Raising a lower bound a few operators at a time: one C–C σ bond and one unpaired electron of H₃C···CH₃···CH=CH₂ with C1 2.21 Å from C5 and 1.75 Å from C9

The reacting complex H₃C···CH₃···CH=CH₂, with C1 2.21 Å from C5 and 1.75 Å from C9, in a straight line. We keep 3 electrons in 3 localized ROHF/6-31G orbitals of the doublet, and freeze the other 30. Filled in the mean field: 1 = σ(C1–C9). Half filled: 2 = sp(C5). Empty: 3 = σ*(C1–C9).

Let a_p and b_p remove an up and a down electron from orbital p, and E_pq = a_p†a_q + b_p†b_q. Then H = Σ h_pq E_pq + ½ Σ (pq|rs) (E_pq E_rs − δ_qr E_ps) is defined by these rounded integrals, with h_pq = h_qp and (pq|rs) = (qp|rs) = (rs|pq). Any others are set to zero. That can drop small repulsion integrals. With that and the rounding, this H is only a model of the active space. Energies are in millihartree.
h11 = −1365, h22 = −806, h33 = −716, h13 = −30, h23 = 75
(11|11) = 582, (11|22) = 227, (11|33) = 554, (22|22) = 557, (22|33) = 250, (33|33) = 577
(12|12) = 25, (13|13) = 148, (23|23) = 26
(11|12) = 59, (11|13) = −10, (11|23) = −52, (22|12) = −59, (22|13) = 29, (22|23) = 67, (33|12) = 47, (33|13) = 20, (33|23) = −44
(12|13) = −29, (12|23) = −23, (13|23) = 27

E₀ is the lowest energy of this finite-basis H for N↑ = 2 up and N↓ = 1 down electrons. Write u_p = a_p†a_p and d_p = b_p†b_p for the occupations. ⟨H⟩ is linear in the moments, the expectation values of normal-ordered products, which make up the reduced density matrices (RDMs). As H is real, we can take the state to be real, so that a product and its adjoint have the same moment. Minimizing ⟨H⟩ over all values of the moments that meet a chosen set of necessary conditions is a semidefinite program, and gives a lower bound (the variational 2-RDM method, or bootstrap).

The N-representability conditions that we impose are:
- Sum rules: ⟨(N↑ − 2)X⟩ = ⟨(N↓ − 1)X⟩ = 0, where X is 1, a_p†a_q or b_p†b_q.
- Box bounds: a product of occupations has a moment between 0 and 1, and any other moment is within ±0.5.
- ⟨A†A⟩ ≥ 0 for each single operator A that is a product of one or two creators or annihilators.
- The square O†O has ⟨O†O⟩ ≥ 0 for every real combination O of the operators in a chosen basis, so that their moment matrix ⟨A†B⟩ is positive semidefinite. It has a block for each way of changing N↑ and N↓: a†a (with b†b and 1), a†b, b†a, aa, ba, bb, a†a†, a†b†, b†b†, a, b, a† and b†. Complete blocks give the P (pair), Q (hole pair) and G (particle–hole) conditions.

This H is small enough to diagonalize, so we do that first. To make a trial state, we take the main kets of the exact lowest state, and optimize and round their amplitudes. This trial state, which we don't normalize, gives an upper bound. In its kets, pq creates the singlet pair a_p†b_q† + a_q†b_p†, pp creates a_p†b_p†, and a lone p creates a_p†.
ψ = 500|11 2⟩ − 57|33 2⟩ − 22|23 1⟩ − 15|22 3⟩ + 13|33 1⟩ − 9|13 2⟩ + 5|22 1⟩
Its energy is U ≈ −2544.950, and its correlation energy, counted from its first ket, is 20. The orbitals hold 1.97, 1.00 and 0.03 electrons. By the gap we mean U minus the lower bound, and by a gain or loss a rise or fall of the lower bound. We also solve with complete blocks beforehand, and use that bound and E₀ to judge our progress and decide when to stop.

We start with an empty basis. The bound is then −3967.

At each step we look for single operators or small groups that would rule out the current minimizer, and shortlist them, mainly by cheap estimates that use ψ. We try each candidate by solving again, and keep the one that raises the bound most per operator. Those that we show or work through are picked afterwards: the winner, and a sample that favours large gains and violations. Choices are made before rounding, and ties or very near ties are broken arbitrarily. Gains, losses and computed bounds follow from the rounded gaps, so a very small gain or loss shows as zero. Moments, matrix entries, weights and other diagnostics are each rounded from unrounded values, so they can disagree in the last digits, or show as zero when small. Numbers are computed in floating point unless they are called proved. Proved bounds are rounded outwards, and the windows between them come from the printed numbers, as do percentages. By the minimizer we mean the optimal moments, taken near their analytic centre if they aren't unique.

The dual solution is a certificate: it writes ⟨H⟩ as the bound plus nonnegative terms, such as weighted squares. A term's slack is its value in ψ, so the slacks add up to the gap and show where the bound, or ψ, falls short. In a tight certificate, an operator's square can therefore have a large weight only if the operator nearly annihilates ψ. A certificate's split into squares isn't unique, so squares that we quote in different places can come from different splits.

Step 1. The gap is 1422. We try 22 candidates, and show 7.
Terms with most slack, taking at most one from each block: 296(0.5 + ⟨a1†b3†b1a3⟩) has 148; 296(0.5 + ⟨a1†b1†b3a3⟩) has 115; 226(0.5 + ⟨d2a2†a3⟩) has 113.
(a) The minimizer has ⟨a2†b3†b2a3⟩ = −0.5 (0.00 in ψ; coefficient 52 in ⟨H⟩, counting every term with this moment), ⟨a1†b3†b2a3⟩ = −0.5 (0.00 in ψ; coefficient 54 in ⟨H⟩), ⟨a2†b3†b1a3⟩ = −0.5 (0.00 in ψ; coefficient 54 in ⟨H⟩), ⟨u1d3⟩ = 0, ⟨u2d3⟩ = 0, ⟨u3d1⟩ = 0, ⟨u3d2⟩ = 0, ⟨d3a1†a2⟩ = −0.5, ⟨u3b1†b2⟩ = −0.5 and ⟨a1†b3†b1a3⟩ = −0.5. For O = b3a1 + b3a2 + b1a3 + b2a3,
⟨O†O⟩ = ⟨u1d3⟩ + ⟨u2d3⟩ + ⟨u3d1⟩ + ⟨u3d2⟩ + 2⟨d3a1†a2⟩ + 2⟨a1†b3†b1a3⟩ + 2⟨a1†b3†b2a3⟩ + 2⟨a2†b3†b1a3⟩ + 2⟨a2†b3†b2a3⟩ + 2⟨u3b1†b2⟩ = 0.00 (diagonal) − 6.00 (cross terms) = −6.00, against 0.01 in ψ.
Adding b3a1, b3a2, b1a3 and b2a3 would constrain ⟨a1†b3†b1a3⟩, ⟨u3b1†b2⟩, ⟨a1†b3†b2a3⟩, ⟨a2†b3†b1a3⟩ and 2 more, whose box-bound terms have slack 148 + 47 + 27 + 27 + 53 = 302. They gain 342.
(b) The minimizer has ⟨d2a1†a2⟩ = 0.5 (0.00 in ψ; coefficient −118 in ⟨H⟩), ⟨a1†a2⟩ = −0.5 (0.00 in ψ; coefficient 0 in ⟨H⟩), ⟨u1⟩ = 1, ⟨u2⟩ = 1, ⟨d2⟩ = 0, ⟨u1d2⟩ = 0 and ⟨u2d2⟩ = 0. For O = a1†b2† − a2†b2†,
⟨O†O⟩ = [1 − ⟨u1⟩ − ⟨d2⟩ + ⟨u1d2⟩] + [1 − ⟨u2⟩ − ⟨d2⟩ + ⟨u2d2⟩] − 2[⟨d2a1†a2⟩ − ⟨a1†a2⟩] = 0.00 + 0.00 − 2.00 = −2.00, against 0.01 in ψ.
Adding a1†b2† and a2†b2† would constrain ⟨d2a1†a2⟩ and ⟨a1†a2⟩, whose box-bound terms have slack 79 + 20 = 99. They gain 134.
Gains from other candidates: a1†a3, b1†b2 and b1†b3 → 184; a1†b1 and a3†b3 → 148; b1†a1 and b3†a3 → 148; a1†b1†, a1†b3† and a3†b1† → 232; a1†b3† and a3†b1† → 148.
We keep b3a1, b3a2, b1a3 and b2a3. Since b3a2 takes an electron from the nearly empty σ*(C1–C9), it nearly annihilates ψ, and its square averages to only 0.013 there. The new certificate has b3a2 in the square of b3a2 + 0.84 b3a1 + 0.34 b1a3 + 0.33 b2a3, with weight 80, and its cross terms with b3a2 supply all of the coefficient 54 of ⟨a2†b3†b1a3⟩ in ⟨H⟩.

Step 2. The gap is 1080. We try 22 candidates, and show 10.
(a) The minimizer has ⟨d2a2†a3⟩ = −0.5 (0.00 in ψ; coefficient 134 in ⟨H⟩), ⟨u3⟩ = 0, ⟨d2⟩ = 0 and ⟨u2u3⟩ = 0. For O = a2†a3 + d2,
⟨O†O⟩ = [⟨u3⟩ − ⟨u2u3⟩] + ⟨d2⟩ + 2⟨d2a2†a3⟩ = 0.00 + 0.00 − 1.00 = −1.00, against less than 0.01 in ψ.
Adding a2†a3 and d2 would constrain ⟨d2a2†a3⟩, whose box-bound term has slack 113. They gain 119.
(b) The minimizer has ⟨a1†b1†b3a3⟩ = −0.5 (−0.11 in ψ; coefficient 296 in ⟨H⟩), ⟨d1⟩ = 1, ⟨d3⟩ = 0, ⟨u1d3⟩ = 0 and ⟨u3d1⟩ = 0. For O = a1†b3 − 0.4 a3†b1,
⟨O†O⟩ = [⟨d3⟩ − ⟨u1d3⟩] + 0.16[⟨d1⟩ − ⟨u3d1⟩] + 0.8⟨a1†b1†b3a3⟩ = 0.00 + 0.16 − 0.40 = −0.24, against 0.080 in ψ.
Adding a1†b3 and a3†b1 would constrain ⟨a1†b1†b3a3⟩, whose box-bound term has slack 115. They gain 132.
(c) The minimizer has ⟨a1†b3†b2a2⟩ = 0.5 (0.00 in ψ; coefficient −46 in ⟨H⟩) and ⟨u2d2⟩ = 0. For O = b3a1 − b2a2,
⟨O†O⟩ = ⟨u1d3⟩ + ⟨u2d2⟩ − 2⟨a1†b3†b2a2⟩ = 0.00 + 0.00 − 1.00 = −1.00, against less than 0.01 in ψ.
Adding b2a2 would constrain ⟨d2a2†a3⟩, ⟨u2b2†b3⟩, ⟨a2†b2†b1a3⟩ and ⟨a1†b3†b2a2⟩, whose box-bound terms have slack 113 + 104 + 23 + 23 = 263. It gains 270.
Gains from other candidates: a1†b1, a2†b2 and a2†b3 → 82; a2†b2 and a3†b2 → 119; b1†a1 and b1†a3 → 60; b1†a2 and b1†a3 → 16; b1a1 → 108; b2a1 → 106; a1†b1† and a3†b3† → 131.
We keep b2a2, which takes a pair from sp(C5). The operator b2a2 + 0.4 b3a2 takes an electron from the combination of orbitals φ2 + 0.4φ3 (where φ_p is orbital p), which holds only 0.001 down electrons. So its square averages to only 0.00024 in ψ, against 0.0010 for b2a2 alone. The new certificate has b2a2 in the square of b2a2 + 0.44 b2a3 + 0.4 b3a2 − 0.09 b3a1 + …, with weight 270, and its cross terms with b2a2 supply all of the coefficient −46 of ⟨a1†b3†b2a2⟩ in ⟨H⟩.

Step 3. The gap is 810. We try 22 candidates, and show 9.
Terms with most slack: 296(0.5 + ⟨a1†b1†b3a3⟩) has 115; 158(0.5 + ⟨d1a1†a2⟩) has 79.
(a) The minimizer has ⟨a1†b1†b3a3⟩ = −0.5 (−0.11 in ψ; coefficient 296 in ⟨H⟩), ⟨u1⟩ = 1, ⟨u3⟩ = 0, ⟨d1⟩ = 1, ⟨d3⟩ = 0, ⟨u1d1⟩ = 1 and ⟨u3d3⟩ = 0. For O = a1†b1† + 0.4 a3†b3†,
⟨O†O⟩ = [1 − ⟨u1⟩ − ⟨d1⟩ + ⟨u1d1⟩] + 0.16[1 − ⟨u3⟩ − ⟨d3⟩ + ⟨u3d3⟩] + 0.8⟨a1†b1†b3a3⟩ = 0.00 + 0.16 − 0.40 = −0.24, against 0.081 in ψ.
Adding a1†b1† and a3†b3† would constrain ⟨a1†b1†b3a3⟩, whose box-bound term has slack 115. They gain 126.
(b) The minimizer has ⟨u1b2†b3⟩ = 0.5 (0.00 in ψ; coefficient −104 in ⟨H⟩), ⟨u1d2⟩ = 0 and ⟨u1d3⟩ = 0. For O = b2a1 − b3a1,
⟨O†O⟩ = ⟨u1d2⟩ + ⟨u1d3⟩ − 2⟨u1b2†b3⟩ = 0.00 + 0.00 − 1.00 = −1.00, against 0.01 in ψ.
Adding b2a1 would constrain ⟨d2a1†a2⟩, ⟨a1†b2†b1a3⟩, ⟨a1†b2†b3a2⟩, ⟨d2a1†a3⟩ and ⟨u1b2†b3⟩, whose box-bound terms have slack 39 + 29 + 23 + 22 + 12 = 125. It gains 144.
(c) The minimizer has ⟨d1a1†a3⟩ = 0.5 (−0.02 in ψ; coefficient −20 in ⟨H⟩) and ⟨a1†a3⟩ = −0.5 (−0.02 in ψ; coefficient −60 in ⟨H⟩). For A = a1†b1†, B = a3†b1† and C = a2†b1†,
⟨A†A⟩ = 1 − ⟨u1⟩ − ⟨d1⟩ + ⟨u1d1⟩ = 0
⟨A†B⟩ = −⟨a1†a3⟩ + ⟨d1a1†a3⟩ = 1, ⟨B†B⟩ = 1 − ⟨u3⟩ − ⟨d1⟩ + ⟨u3d1⟩ = 0
⟨A†C⟩ = −⟨a1†a2⟩ + ⟨d1a1†a2⟩ = −0.5, ⟨B†C⟩ = −⟨a2†a3⟩ + ⟨d1a2†a3⟩ = 0.5, ⟨C†C⟩ = 1 − ⟨u2⟩ − ⟨d1⟩ + ⟨u2d1⟩ = 0
So O = A − B + 0.7C has ⟨O†O⟩ = −3.4, against 0.01 in ψ.
Adding a1†b1†, a2†b1† and a3†b1† would constrain ⟨d1a1†a2⟩, ⟨d1a1†a3⟩ and ⟨a1†a3⟩, whose box-bound terms have slack 79 + 18 + 14 = 111. They gain 107.
Gains from other candidates: a1†b1, a2†b1 and a2†b2 → 222; b1a1 → 130; b1a2 → 112; b3a3 → 75; a1†b1† and a2†b1† → 39; a1†b1† and a3†b1† → 60.
We keep b2a1, which takes a pair from σ(C1–C9) and sp(C5).

In tables, O combines the new operators, and perhaps some already in the basis, so that its square has a negative average at the minimizer.

Step 4. The gap is 666. We try 22 candidates, and show 7.
The off-diagonal moments that lower the minimizer's energy most, relative to ψ, are ⟨a1†b1†b3a3⟩ = −0.5 (−0.11 in ψ; coefficient 296 in ⟨H⟩), ⟨u2b1†b2⟩ = 0.5 (−0.01 in ψ; coefficient −118 in ⟨H⟩), ⟨d1a1†a2⟩ = −0.5 (0.00 in ψ; coefficient 118 in ⟨H⟩) and ⟨u1b1†b2⟩ = −0.5 (−0.01 in ψ; coefficient 118 in ⟨H⟩).
The minimizer has ⟨u1b1†b3⟩ = 0.5 (0.03 in ψ; coefficient −20 in ⟨H⟩) and ⟨a1†b3†b1a2⟩ = 0.5 (0.00 in ψ; coefficient −58 in ⟨H⟩). For A = a1†b3†, B = a1†b1† and C = a2†b1†,
⟨A†A⟩ = 1 − ⟨u1⟩ − ⟨d3⟩ + ⟨u1d3⟩ = 0
⟨A†B⟩ = −⟨b1†b3⟩ + ⟨u1b1†b3⟩ = 0.75, ⟨B†B⟩ = 1 − ⟨u1⟩ − ⟨d1⟩ + ⟨u1d1⟩ = 0
⟨A†C⟩ = ⟨a1†b3†b1a2⟩ = 0.5, ⟨B†C⟩ = −⟨a1†a2⟩ + ⟨d1a1†a2⟩ = 0, ⟨C†C⟩ = 1 − ⟨u2⟩ − ⟨d1⟩ + ⟨u2d1⟩ = 0
So O = A − 0.8B − 0.6C has ⟨O†O⟩ = −1.8, against 0.02 in ψ.
Adding a1†b1†, a1†b3† and a2†b1† would constrain ⟨d1a1†a2⟩, ⟨a1†b3†b1a2⟩, ⟨u1b1†b3⟩ and ⟨a1†a2⟩, whose box-bound terms have slack 64 + 29 + 24 + 7 = 124. They gain 53.
Other candidates:
add | O | ⟨O†O⟩ | in ψ | gain
a3†a1, b1†b3 | b1†b3 + 0.4 a3†a1 | −0.24 | 0.082 | 111
a1†b1, a1†b3, a2†b2 | a1†b1 + 0.8 a1†b3 − 0.6 a2†b2 | −1.8 | 0.02 | 49
a1†b3, a3†b1 | a1†b3 − 0.4 a3†b1 | −0.24 | 0.080 | 132
b1a1 | b2a1 − b3a1 + 0.7 b1a1 | −0.91 | 0.44 | 139
b1a2 | b2a1 − b3a1 + 0.7 b1a2 | −0.91 | 0.49 | 136
a1†b1†, a3†b3† | a1†b1† + 0.4 a3†b3† | −0.24 | 0.081 | 126
We keep b1a1, which takes a pair from σ(C1–C9). The new certificate has b1a1 in the square of b2a1 − 0.51 b1a3 − 0.49 b3a2 + 0.49 b1a1 + …, with weight 121, and its cross terms with b1a1 supply all of the coefficient 118 of ⟨u1b1†b2⟩ in ⟨H⟩.

Step 5. The gap is 527. We try 22 candidates, and show 9.
Terms with most slack: 296(0.5 + ⟨a1†b1†b3a3⟩) has 115; 158(0.5 + ⟨d1a1†a2⟩) has 79.
add | O | ⟨O†O⟩ | in ψ | gain
a1†a2, b1†b3 | a1†a2 − b1†b3 | −1.0 | 0.03 | 29
a3†a1, b1†b3 | b1†b3 + 0.4 a3†a1 | −0.24 | 0.082 | 93
a1†b1, a1†b3 | a1†b1 + a1†b3 | −1.1 | 0.02 | 10
a1†b1, a2†b1 | a1†b1 − a2†b1 | −1.0 | <0.01 | 79
a1†b1, a2†b3 | a1†b1 + a2†b3 | −1.0 | <0.01 | 29
a2†b1, a2†b2 | a2†b1 + a2†b2 | −0.72 | 0.002 | 79
b1a2 | b3a1 − b3a2 − 0.8 b1a2 | −1.0 | 0.69 | 132
b3a3 | b3a3 + 0.7 b3a2 + 0.7 b1a3 | −1.4 | 0.02 | 238
a1†b1†, a3†b3† | a1†b1† + 0.4 a3†b3† | −0.25 | 0.081 | 119
We keep b3a3, which takes a pair from σ*(C1–C9). To see why b3a3 and b1a1 go together, note that b3a3|33 2⟩ = b1a1|11 2⟩. These kets have amplitudes −57 and 500 in ψ, so they cancel in b3a3 + 0.11 b1a1. Its square averages to 0.00068 in ψ, against 0.013 for b3a3 alone. The new certificate has b3a3 in the square of b3a3 + 0.14 b1a1 + 0.04 b3a1 + 0.03 b2a1 + …, with weight 1049, and its cross terms with b3a3 supply all of the coefficient 296 of ⟨a1†b1†b3a3⟩ in ⟨H⟩.

Step 6. The gap is 289.3. We try 22 candidates, and show 6.
Off the diagonal, the energy is lowered most by ⟨u2b1†b2⟩ = 0.5 (−0.01 in ψ; coefficient −118 in ⟨H⟩), ⟨d1a1†a2⟩ = −0.5 (0.00 in ψ; coefficient 118 in ⟨H⟩) and ⟨u2b1†b3⟩ = −0.5 (0.03 in ψ; coefficient 58 in ⟨H⟩).
add | O | ⟨O†O⟩ | in ψ | gain
a1†b1, a2†b1, a2†b2 | a1†b1 − 0.9 a2†b1 − 0.9 a2†b2 | −2.4 | <0.01 | 184.4
a1†b1, a2†b1, a2†b3 | a1†b1 − 0.9 a2†b1 + 0.9 a2†b3 | −2.3 | <0.01 | 123.1
a1†b1, a2†b2 | a1†b1 − a2†b2 | −1.0 | <0.01 | 24.6
b1†a1, b1†a2, b2†a2 | b1†a2 − 0.9 b1†a1 + 0.7 b2†a2 | −0.88 | 0.53 | 64.5
b1a2 | b2a2 + b2a3 − 0.8 b1a2 | −1.0 | 0.58 | 165.5
a1†b2†, a2†b1† | a1†b2† + a2†b1† | −0.95 | 0.017 | 23.9
We keep b1a2, which takes a pair from σ(C1–C9) and sp(C5).

Step 7. The gap is 123.8. We try 22 candidates, and show 13.
Terms with most slack: 141(0.5 + ⟨d1a1†a2⟩) has 71; the square of b2a1 + 0.61 b1a1 + 0.56 b3a3 − 0.45 b3a2 + … with weight 112 has 29.
(a) The minimizer has ⟨d1a1†a2⟩ = −0.5 (0.00 in ψ; coefficient 118 in ⟨H⟩), ⟨d1⟩ = 0.89, ⟨u1d1⟩ = 0.89 and ⟨u2d1⟩ = 0.89. For O = a1†b1 − a2†b1,
⟨O†O⟩ = [⟨d1⟩ − ⟨u1d1⟩] + [⟨d1⟩ − ⟨u2d1⟩] + 2⟨d1a1†a2⟩ = 0.00 + 0.00 − 1.00 = −1.00, against less than 0.01 in ψ.
Adding a1†b1 and a2†b1 would constrain ⟨d1a1†a2⟩, whose box-bound term has slack 71. They gain 71.7.
(b) The minimizer has ⟨u3a1†a2⟩ = −0.46 (0.00 in ψ; coefficient 40 in ⟨H⟩), ⟨u3⟩ = 0.03, ⟨u1u3⟩ = 0.02 and ⟨u2u3⟩ = 0.01. For O = a1†a3 − a2†a3,
⟨O†O⟩ = [⟨u3⟩ − ⟨u1u3⟩] + [⟨u3⟩ − ⟨u2u3⟩] + 2⟨u3a1†a2⟩ = 0.01 + 0.02 − 0.92 = −0.89, against 0.008 in ψ.
Adding a1†a3 and a2†a3 gains 59.1.
(c) The minimizer has ⟨a1†a2⟩ = −0.46 (0.00 in ψ; coefficient 0 in ⟨H⟩), ⟨u1⟩ = 0.99, ⟨u2⟩ = 0.98, ⟨d3⟩ = 0.02, ⟨u1d3⟩ = 0.01, ⟨u2d3⟩ = 0.02 and ⟨d3a1†a2⟩ = −0.01. For O = a1†b3† − a2†b3†,
⟨O†O⟩ = [1 − ⟨u1⟩ − ⟨d3⟩ + ⟨u1d3⟩] + [1 − ⟨u2⟩ − ⟨d3⟩ + ⟨u2d3⟩] − 2[⟨d3a1†a2⟩ − ⟨a1†a2⟩] = 0.00 + 0.02 − 0.90 = −0.88, against 0.001 in ψ.
Adding a1†b3† and a2†b3† gains 60.3.
Gains from other candidates: a1†a2, a2†a1 and u3 → 59.1; a1†a2 and u3 → 58.0; a1†a2, u3 and d1 → 60.7; a1†a2 and d1 → 50.2; a1†b2 and a2†b1 → 19.8; a2†b1 and a2†b2 → 28.4; a3a1 and a3a2 → 59.1; a1†b1† and a2†b2† → 18.1; a1†b2† and a2†b2† → 70.8; a1† and a2† → 59.1.
We keep a1†b1 and a2†b1. The new certificate has a1†b1 in the square of a1†b1 − 0.69 a2†b1, with weight 105.

Step 8. The gap is 52.1. We try 22 candidates.
Slack in each block or other part of the certificate, leaving out any that rounds to zero: ba 52.
Terms with most slack: the square of b2a1 + 0.86 b2a2 − 0.82 b3a2 + 0.7 b1a1 + … with weight 73 has 27.
Off the diagonal, the energy is lowered most by ⟨u1b1†b2⟩ = −0.26 (−0.01 in ψ; coefficient 118 in ⟨H⟩), ⟨u2b1†b2⟩ = 0.17 (−0.01 in ψ; coefficient −118 in ⟨H⟩) and ⟨u2a1†a3⟩ = −0.13 (−0.02 in ψ; coefficient 104 in ⟨H⟩).
As a check, we then solve for each operator not yet in block a†b, with these gains: a1†b2 → 30.4; a1†b3 → 7.5; a2†b2 → 34.1; a2†b3 → 8.5; a3†b1 → 0.2; a3†b2 → 1.0; a3†b3 → 0.1.
The best of these is also the best of our candidates. We keep a2†b2, which flips the spin in sp(C5). The new certificate has a2†b2 in the square of a2†b1 + 0.82 a2†b2 − 0.22 a1†b1, with weight 146.

If a square averages to −v at the minimizer, forcing it up to zero should raise the bound by about kv²/2, where k is its stiffness. A new operator often gains more than that, since it allows other squares too. One extra solve gives the stiffness of every square: 1/k = gᵀ(∇²Φ)⁻¹g, where g is the gradient of that average with respect to the independent moments, and Φ = −μ Σ log det is the interior-point solver's barrier, summed over the blocks and scalar inequalities, at the central path's point with μ = gap/200. These estimates can be a poor guide, so we leave them out at steps where box bounds account for much of the gap, and out of a step's table, or its set of worked examples, if that has an estimate far above the gap.

Step 9. The gap is 18.02. We try 22 candidates, and show 10.
Slack by part: single operators 0.2, a†b 0.3, ba 17.5.
Terms with most slack: the square of b3a2 − 0.48 b3a3 − 0.43 b2a2 − 0.22 b1a1 + … with weight 245 has 10.2.
Off the diagonal, the energy is lowered most by ⟨a1†b1†b3a3⟩ = −0.145 (−0.112 in ψ; coefficient 296 in ⟨H⟩), ⟨a1†b3†b1a2⟩ = 0.12 (0.00 in ψ; coefficient −58 in ⟨H⟩), ⟨a2†a3⟩ = −0.05 (0.00 in ψ; coefficient 150 in ⟨H⟩) and ⟨u2a1†a3⟩ = −0.08 (−0.02 in ψ; coefficient 104 in ⟨H⟩).
add | lowest eigenvector of the enlarged matrix | eigenvalue −v | eigenvector's square in ψ | k | kv²/2 | gain
a1†a2, a2†a1, b1†b3 | 0.7 b1†b3 − 0.6 a1†a2 − 0.3 a2†a1 | −0.12 | 0.013 | 720 | 5.2 | 4.64
a1†a2, b1†b3 | 0.7 a1†a2 − 0.7 b1†b3 | −0.10 | 0.014 | 690 | 3.5 | 2.93
a1†a3, b3†b1 | a1†a3 + 0.1 b3†b1 | −0.018 | 0.0023 | 17000 | 2.8 | 2.33
a1†b3 | 0.7 a1†b3 + 0.5 a1†b1 + 0.5 a2†b1 + 0.03 a2†b2 | −0.10 | 0.008 | 1300 | 6.5 | 6.82
a2†b3 | 0.7 a2†b3 + 0.6 a1†b1 − 0.4 a2†b1 | −0.14 | 0.001 | 870 | 8.5 | 7.70
a3†b1 | a1†b1 − 0.1 a2†b2 − 0.07 a3†b1 + 0.06 a2†b1 | −0.0038 | 0.0021 | 38000 | 0.27 | 0.62
a1†b1†, a1†b3† | 0.7 a1†b3† − 0.7 a1†b1† | −0.073 | 0.0093 | 1200 | 3.2 | 3.34
a1†b1†, a1†b3†, a2†b1† | 0.7 a1†b3† − 0.6 a2†b1† − 0.4 a1†b1† | −0.13 | 0.007 | 970 | 8.2 | 7.06
a1†b1†, a2†b2† | 0.8 a1†b1† + 0.6 a2†b2† | −0.050 | 0.0082 | 1100 | 1.4 | 1.45
a1†b3†, a2†b1† | 0.7 a1†b3† − 0.7 a2†b1† | −0.11 | 0.002 | 700 | 4.2 | 3.61
We keep a2†b3, which moves an electron from σ*(C1–C9) to sp(C5) and flips its spin. Since a2†b3 takes an electron from the nearly empty σ*(C1–C9), it nearly annihilates ψ, and its square averages to only 0.0007 there. The new certificate has a2†b3 in the square of a2†b1 − 0.64 a1†b1 + 0.47 a2†b2 − 0.18 a2†b3, with weight 225, and its cross terms with a2†b3 supply −53 of the coefficient −58 of ⟨a1†b3†b1a2⟩ in ⟨H⟩.

Step 10. The gap is 10.32. We try 22 candidates.
Terms with most slack: the square of b3a2 − 0.7 b2a2 − 0.53 b3a3 + 0.35 b2a3 + … with weight 145 has 9.1.
Off the diagonal, the energy is lowered most by ⟨a1†b1†b3a2⟩ = 0.13 (0.00 in ψ; coefficient −58 in ⟨H⟩), ⟨a1†b1†b3a3⟩ = −0.129 (−0.112 in ψ; coefficient 296 in ⟨H⟩) and ⟨a1†b1†b2a2⟩ = −0.08 (0.00 in ψ; coefficient 50 in ⟨H⟩).
As a check, we then solve for each operator not yet in block a†b, with these gains: a1†b2 → 3.35; a1†b3 → 4.75; a3†b1 → 0.55; a3†b2 → 2.27; a3†b3 → 5.15.
The best of these is also the best of our candidates. We keep a3†b3, which flips the spin in σ*(C1–C9).

Step 11. The gap is 5.17. We try 22 candidates, and show 10.
Terms with most slack: the square of b2a2 + 0.98 b3a3 − 0.62 b3a2 − 0.58 b2a3 + … with weight 158 has 3.8.
(a) The minimizer has ⟨a1†b1†b2a2⟩ = −0.065 (0.00 in ψ; coefficient 50 in ⟨H⟩), ⟨d1⟩ = 0.97, ⟨d2⟩ = 0.01, ⟨u1d2⟩ = 0.01 and ⟨u2d1⟩ = 0.97. For O = a1†b2 − a2†b1,
⟨O†O⟩ = [⟨d2⟩ − ⟨u1d2⟩] + [⟨d1⟩ − ⟨u2d1⟩] + 2⟨a1†b1†b2a2⟩ = 0.000 + 0.000 − 0.130 = −0.130, against 0.001 in ψ.
Adding a1†b2 would give the enlarged matrix the lowest eigenvalue −0.064, whose eigenvector's square has stiffness 1100, which suggests a gain of 2.3. It gains 2.35.
(b) The minimizer has ⟨a1†b1†b2a2⟩ = −0.06 (0.00 in ψ; coefficient 50 in ⟨H⟩). For A = a1†b1†, B = a2†b2† and C = a3†b3†,
⟨A†A⟩ = 1 − ⟨u1⟩ − ⟨d1⟩ + ⟨u1d1⟩ = 0.00
⟨A†B⟩ = ⟨a1†b1†b2a2⟩ = −0.065, ⟨B†B⟩ = 1 − ⟨u2⟩ − ⟨d2⟩ + ⟨u2d2⟩ = 0.01
⟨A†C⟩ = ⟨a1†b1†b3a3⟩ = −0.11, ⟨B†C⟩ = ⟨a2†b2†b3a3⟩ = 0.01, ⟨C†C⟩ = 1 − ⟨u3⟩ − ⟨d3⟩ + ⟨u3d3⟩ = 0.97
So O = A + 0.9B + 0.1C has ⟨O†O⟩ = −0.12, against 0.002 in ψ.
Adding a1†b1†, a2†b2† and a3†b3† would give eigenvalue −0.063 and stiffness 1100, so we expect 2.2. They gain 3.46.
(c) The minimizer has ⟨a1†b1†b3a2⟩ = 0.048 (0.00 in ψ; coefficient −58 in ⟨H⟩), ⟨d3⟩ = 0.02 and ⟨u1d3⟩ = 0.01. For O = a1†b3 + a2†b1,
⟨O†O⟩ = [⟨d3⟩ − ⟨u1d3⟩] + [⟨d1⟩ − ⟨u2d1⟩] − 2⟨a1†b1†b3a2⟩ = 0.010 + 0.000 − 0.096 = −0.086, against 0.013 in ψ.
Adding a1†b3 would give eigenvalue −0.047 and stiffness 1000, so we expect 1.1. It gains 1.97.
Gains from other candidates: a1†a3 and b3†b1 → 1.19; a2†a1 and b1†b2 → 1.45; a3†b2 → 0.20; a1†b1† and a2†b2† → 1.68; a1†b1†, a2†b2† and a2†b3† → 2.47; a1†b1† and a2†b3† → 0.86; a1†b3† and a3†b3† → 0.30.
We keep a1†b2, which moves an electron from sp(C5) to σ(C1–C9) and flips its spin.

Step 12. The gap is 2.815. We try 16 candidates, and show 8.
Terms with most slack: the square of b3a3 − 0.82 b3a2 − 0.72 b2a3 − 0.35 b3a1 + … with weight 214 has 2.1.
Off the diagonal, the energy is lowered most by ⟨a1†b1†b3a2⟩ = 0.04 (0.00 in ψ; coefficient −58 in ⟨H⟩), ⟨a2†a3⟩ = −0.015 (−0.001 in ψ; coefficient 150 in ⟨H⟩) and ⟨u2a1†a3⟩ = −0.039 (−0.021 in ψ; coefficient 104 in ⟨H⟩).
add | eigenvector | −v | in ψ | k | kv²/2 | gain
a1†a3, b2†b1, b3†b1 | a1†a3 + 0.1 b3†b1 − 0.05 b2†b1 | −0.013 | 0.0008 | 21000 | 1.8 | 1.713
a1†a3, b3†b1 | a1†a3 + 0.1 b3†b1 | −0.010 | 0.0012 | 26000 | 1.3 | 1.220
a2†a1, a3†a1, b1†b3 | 0.8 b1†b3 − 0.7 a2†a1 + 0.1 a3†a1 | −0.036 | 0.0018 | 1300 | 0.84 | 0.798
a2†a1, b1†b3 | 0.7 b1†b3 − 0.7 a2†a1 | −0.027 | 0.0083 | 1300 | 0.47 | 0.386
a1†b3 | 0.7 a2†b1 + 0.7 a1†b3 − 0.1 a2†b3 + 0.06 a2†b2 + … | −0.043 | 0.0050 | 1200 | 1.1 | 1.568
a3†b2 | 0.7 a3†b2 − 0.5 a1†b2 + 0.4 a1†b1 − 0.2 a3†b3 + … | −0.0010 | 0.00023 | 40000 | 0.020 | 0.098
a1†b1†, a2†b3† | 0.7 a1†b1† − 0.7 a2†b3† | −0.039 | 0.0079 | 1100 | 0.84 | 0.732
a1†b1†, a3†b3† | a1†b1† + 0.1 a3†b3† | −0.010 | 0.0009 | 26000 | 1.3 | 1.332
We keep a1†b3, which moves an electron from σ*(C1–C9) to σ(C1–C9) and flips its spin. The operator a1†b3 + 2.7 a1†b2 takes an electron from the combination of orbitals φ3 + 2.7φ2, which holds only 0.001 down electrons. So its square averages to only 0.0011 in ψ, against 0.013 for a1†b3 alone. The new certificate has a1†b3 in the square of a1†b1 + 0.71 a3†b3 − 0.46 a1†b3 − 0.43 a1†b2 + …, with weight 191, and its cross terms with a1†b3 supply 77 of the coefficient 150 of ⟨b2†b3⟩ in ⟨H⟩.

Step 13. The gap is 1.247. We try 12 candidates, and show 6.
add | eigenvector | −v | in ψ | k | kv²/2 | gain
a1†a3, a2†a3, b3†b1 | a1†a3 − 0.2 a2†a3 + 0.1 b3†b1 | −0.010 | 0.0008 | 28000 | 1.4 | 0.982
a1†a3, b3†b1 | a1†a3 + 0.1 b3†b1 | −0.010 | 0.0012 | 21000 | 1.1 | 0.789
a3†b1 | 0.8 a1†b3 − 0.5 a1†b2 + 0.2 a1†b1 − 0.1 a3†b1 + … | −0.014 | 0.0002 | 15000 | 1.5 | 1.225
a1†b1†, a2†b1†, a3†b3† | a1†b1† − 0.2 a2†b1† + 0.1 a3†b3† | −0.010 | 0.0005 | 29000 | 1.5 | 1.045
a1†b1†, a3†b3† | a1†b1† + 0.1 a3†b3† | −0.010 | 0.0009 | 22000 | 1.1 | 0.868
a1†b3†, a3†b3† | a1†b3† − 0.024 a3†b3† | −0.00045 | 0.00091 | 380000 | 0.038 | 0.045
We keep a3†b1, which moves an electron from σ(C1–C9) to σ*(C1–C9) and flips its spin. Note that a1†b3|33 2⟩ = −a3†b1|11 2⟩. These kets have amplitudes −57 and 500 in ψ, so they cancel in a1†b3 − 0.11 a3†b1. Its square averages to 0.00002 in ψ, against 0.013 for a1†b3 alone. The new certificate has a3†b1 in the square of a1†b3 − 0.26 a1†b2 − 0.16 a2†b2 − 0.14 a3†b1 + …, with weight 686, and its cross terms with a3†b1 supply 187 of the coefficient 296 of ⟨a1†b1†b3a3⟩ in ⟨H⟩.

With 17 operators added, the bound is −2544.972 and the gap is 0.022. We stop here, because little is left to gain in this way.

Completing every block, which gives all of P, Q and G, would leave a gap of 0.022. Adding the T1 and T2 conditions as well, ⟨O†O + OO†⟩ ≥ 0 for every cubic O, would leave 0.022.

To see which of the first 12 choices still matter, we take each out of the final basis in turn:
operators | gain when added | loss if removed now
b3a1, b3a2, b1a3, b2a3 | 342 | 311
b2a2 | 270 | 167.9
b2a1 | 144 | 106.8
b1a1 | 139 | 0.005
b3a3 | 238 | 53.1
b1a2 | 165.5 | 0.000
a1†b1, a2†b1 | 71.7 | 105.2
a2†b2 | 34.1 | 4.22
a2†b3 | 7.70 | 0.456
a3†b3 | 5.15 | 0.005
a1†b2 | 2.35 | 1.827
a1†b3 | 1.568 | 1.657

Call an orbital full if it holds over 1.5 electrons in ψ, empty if under 0.5, and otherwise half-full. This is what the bound loses when a whole class of operators is taken out of the basis, leaving aside the constant and any linear operators:
takes electrons from | puts them into | operators | loss
full | full | 1 | 76.1
half-full | full | 1 | 1.827
empty | full | 1 | 1.657
full | half-full | 1 | 75.5
half-full | half-full | 1 | 4.22
empty | half-full | 1 | 0.456
full | empty | 1 | 1.225
empty | empty | 1 | 0.005
full, full | – | 1 | 0.005
full, half-full | – | 2 | 106.8
empty, full | – | 2 | 52.0
half-full, half-full | – | 1 | 167.9
empty, half-full | – | 2 | 169.7
empty, empty | – | 1 | 53.1

A cheaper search takes the candidate with the highest score per operator at each step, without trying the others. Let −v be the lowest eigenvalue that the candidate's block would have at the minimizer, and s the average in ψ of that eigenvector's square. From the same start, each score picks up to 13 operators, and stops sooner if it finds no candidate that fits. These are its picks, and the gap after each:
By the violation v: a1†b1†, a1†b3† and a3†b1† → 1190; a2†b1† → 1145; a2†b2† → 921; a1†b2† → 682; a2†b3† → 546; a3†b3† → 315; a3†b2† → 119.0; a3†b2 and a3†b3 → 37.6; a2†b3 → 16.48; a1†b2 → 10.88.
By the relative violation v/(v + s): a2†b3 and a3†b3 → 1414; a1†b1 → 1237; a3†b2 → 1175; a1†b2 → 1027; a2†b1 → 859; a2†b2 → 523; a1†b3 → 230.1; a3†b1 → 0.022.
By their product v²/(v + s): a1†b1†, a1†b3† and a3†b1† → 1190; a2†b1† → 1145; a2†b2† → 921; a1†b2† → 682; a2†b3† → 546; a3†b3† → 315; a3†b2† → 119.0; a3†b2 and a3†b3 → 37.6; a2†b3 → 16.48; a1†b2 → 10.88.
The search above left 10.32 after 13 operators.

For a proof in whole numbers, we take the conditions that we chose, and leave out operators or split blocks wherever that loses little. We then search for whole numbers near their sum-of-squares certificate for 40⟨H⟩, by lattice reduction and simulated annealing. Each Gram matrix Z below is given by its lower triangle. It is positive semidefinite, since in Gaussian elimination every pivot is positive, and so Σ Z_AB ⟨A†B⟩ ≥ 0.

a1†b3: 31377
a2†b3: −2680 30230
a1†b2: 169 920 26291
a3†b3: −1680 −417 −1080 24653
a1†b1: 796 1160 −1183 −5920 17311
a2†b1: 1114 −800 −1017 −816 −3085 16161
a2†b2: −1168 −991 3305 −586 −986 3297 7577
a3†b1: −3516 −507 970 −404 −363 0 617 488
Pivots: 31377, 30001, 26261, 24510, 15761, 15338, 6324, 0.08

b3a3: 21078
b2a2: 1040 15792
b1a3: 0 −920 8974
b2a3: 151 4760 823 7741
b2a1: 1080 1745 −1160 2040 6251
b3a2: −97 3600 264 454 −2088 1848
b1a1: 2404 −17 117 −190 120 −46 283
b1a2: 573 −120 0 −303 14 −36 75 29
Pivots: 21078, 15741, 8920, 6169, 5445, 7.0, 0.11, 0.03

Sum rules: (N↑ − 2)(−20080 + 7680 u1 + 1600 a1†a2 + 4160 a1†a3 + 400 u2 − 1840 a2†a3 + 8560 u3 + 13485 d1 + 2114 b1†b2 + 792 b1†b3 + 2259 d2 − 3822 b2†b3 + 26655 d3) + (N↓ − 1)(−61590 + 26823 u1 − 1600 a1†a2 − 1760 a1†a3 + 11727 u2 − 4160 a2†a3 − 18328 d1 + 1600 b1†b2 + 4160 b1†b3 − 25563 d2 − 1840 b2†b3 − 17401 d3)
Subtract the averages of all these from 40⟨H⟩. For example, these coefficients of 40⟨H⟩ split as follows:
⟨a1†a3⟩: −2400 = −2400 (sum rules)
⟨b1†b3⟩: −2400 = −816 (a†b) − 1584 (sum rules)
⟨u1b1†b2⟩: 4720 = 2366 (a†b) + 240 (ba) + 2114 (sum rules)
⟨u2a1†a3⟩: 4160 = 4160 (sum rules)
⟨a1†b1†b2a3⟩: −2320 = −1940 (a†b) − 380 (ba)
⟨a1†b1†b3a3⟩: 11840 = 7032 (a†b) + 4808 (ba)
⟨u2b1†b2⟩: −4720 = −6594 (a†b) − 240 (ba) + 2114 (sum rules)
⟨u2b1†b3⟩: 2320 = 1600 (a†b) − 72 (ba) + 792 (sum rules)
⟨a2†b1†b2a3⟩: −1840 = −1234 (a†b) − 606 (ba)
⟨a2†b1†b3a3⟩: 2160 = 1014 (a†b) + 1146 (ba)
The remainder is −101750 − 17⟨u1⟩ − 33⟨u2⟩ + 38⟨u1d2⟩ + 59⟨u1d3⟩ + 79⟨u2d2⟩ + 189⟨u3d1⟩ + 51971⟨d1d2⟩ + 51969⟨d1d3⟩ + 51924⟨d2d3⟩, which by the box bounds is at least −101800.
So E₀ ≥ −101800/40. The computed bound was −2544.972, so this shorter proof gives up 0.028.

With the trial state, we have proved −2545.000 ≤ E₀ ≤ −2544.949, a window of 0.051, or 0.26% of ψ's correlation energy. Our earlier diagonalization gave E₀ ≈ −2544.972, so the lower bound is off by 0.028 and the upper by 0.023.